Two proposed lower bounds for one electron and charges 1/2 and 1/4 at R = 2.2

In atomic units and in the continuum, h = −∇²/2 − 1/(2r₁) − 1/(4r₂), with the centres fixed 2.2 apart. E is its lowest level.
Test these claims.
(a) Give the centres 1/2 and 1/2 of the kinetic energy: E ≥ −(1/8)/(1/2) − (1/32)/(1/2).
(b) The 1s orbital of the first centre is that atom's exact ground state, so perturbing it to first order gives E ≥ −1/8 − (1/4)·(1 − 2.1·e^(−2.2))/2.2.

Final and intermediate bounds are rounded outwards (lower ones down, upper ones up) unless marked otherwise, with their coefficients and those of P rounded in the safe direction. Gaps come from the printed bounds.

1. A bound that holds. Put ξ = (r₁ + r₂)/2.2, η = (r₂ − r₁)/2.2, x = (1 − η)/2 and ψ = (ξ + c)^σ·e^(βη − pξ)P(x), with σ = 1.65/(2p) − 1. Then hψ/ψ + 2p²/2.2² = (GP/P − f)/(2r₁r₂), where y = 1/(ξ + c),
f = σ[2pc + σ + 1 − 2(p(c² − 1) + cσ)y + (σ − 1)(c² − 1)y²] and GP = x(1 − x)(4(p² − β²)P + 4βP′ − P″) + (1 − 2x)((2β − 0.55)P − P′).
By Barta's inequality, P > 0 and GP ≥ P·max f prove that h is at least −2p²/R², with R the distance between the centres. P comes from the power series, and a polynomial is nonnegative on [0, 1] if its coefficients' running sums are.
At p = 0.743, σ = 1.65/1.486 − 1 ≈ 0.11036, and c = 0.94 gives f ≤ 0.2768 − 0.0038y + 0.0115y² ≤ 0.2779 for 0 < y ≤ 1/1.94.
With β = 0.3, P = 1 − 0.228x + 0.267x² + 0.023x³ has GP − 0.2779P = 0.0001 + 0.0025572x + 0.001766012x² + 0.60091532x³ − 0.536059824x⁴ − 0.042508508x⁵, with running sums 0.0001, 0.0026572, 0.004423212, 0.605338532, 0.069278708, 0.0267702.
So E ≥ −2·0.743²/2.2² ≥ −0.22812.

2. A trial state. Take e^(−0.7ξ)Y with Y = 1 + 0.3η + 0.1η². The volume element is (ξ² − η²)dξ dη. So for charges Z₁ and Z₂ and a decay rate w in ξ, ⟨h⟩ = 2⟨w²(ξ² − 1) + (1 − η²)Y′²/Y² − R(Z₁ + Z₂)ξ − R(Z₁ − Z₂)η⟩/(R²⟨ξ² − η²⟩), with separate averages over ξ and η. The weight e^(−1.4ξ) on ξ > 1 gives ⟨ξ⟩ = 12/7 and ⟨ξ²⟩ = 169/49. Also
Y² = 1 + 0.6η + 0.29η² + 0.06η³ + 0.01η⁴ and (1 − η²)Y′² = 0.09 + 0.12η − 0.05η² − 0.12η³ − 0.04η⁴.
The weight Y² has mean 412/375 on |η| < 1, and gives ⟨η⟩ = 159/824, ⟨η²⟩ = 1031/2884 and ⟨(1 − η²)Y′²/Y²⟩ = 49/824. So
⟨h⟩ ≈ 2(0.7²·2.44898 + 0.05946602 − 1.65·1.714286 − 0.55·0.1929612)/(2.2²(3.448980 − 0.3574896)), and ⟨h⟩ ≤ −0.22391.

3. The claims.
(a) comes to −0.3125, and is sound. The best share for the first is 2/3, which gives −9/32.
(b) comes to −0.21220 (rounded down), and is false: the trial state lies at least 0.01171 below it. E is concave in the second charge, so its tangent is an upper bound.

Result: −0.22812 ≤ E ≤ −0.22391. Relative to the trial state's total binding, 0.22391, the gaps are 1.9% (local energy) and 39.6% (claim (a)).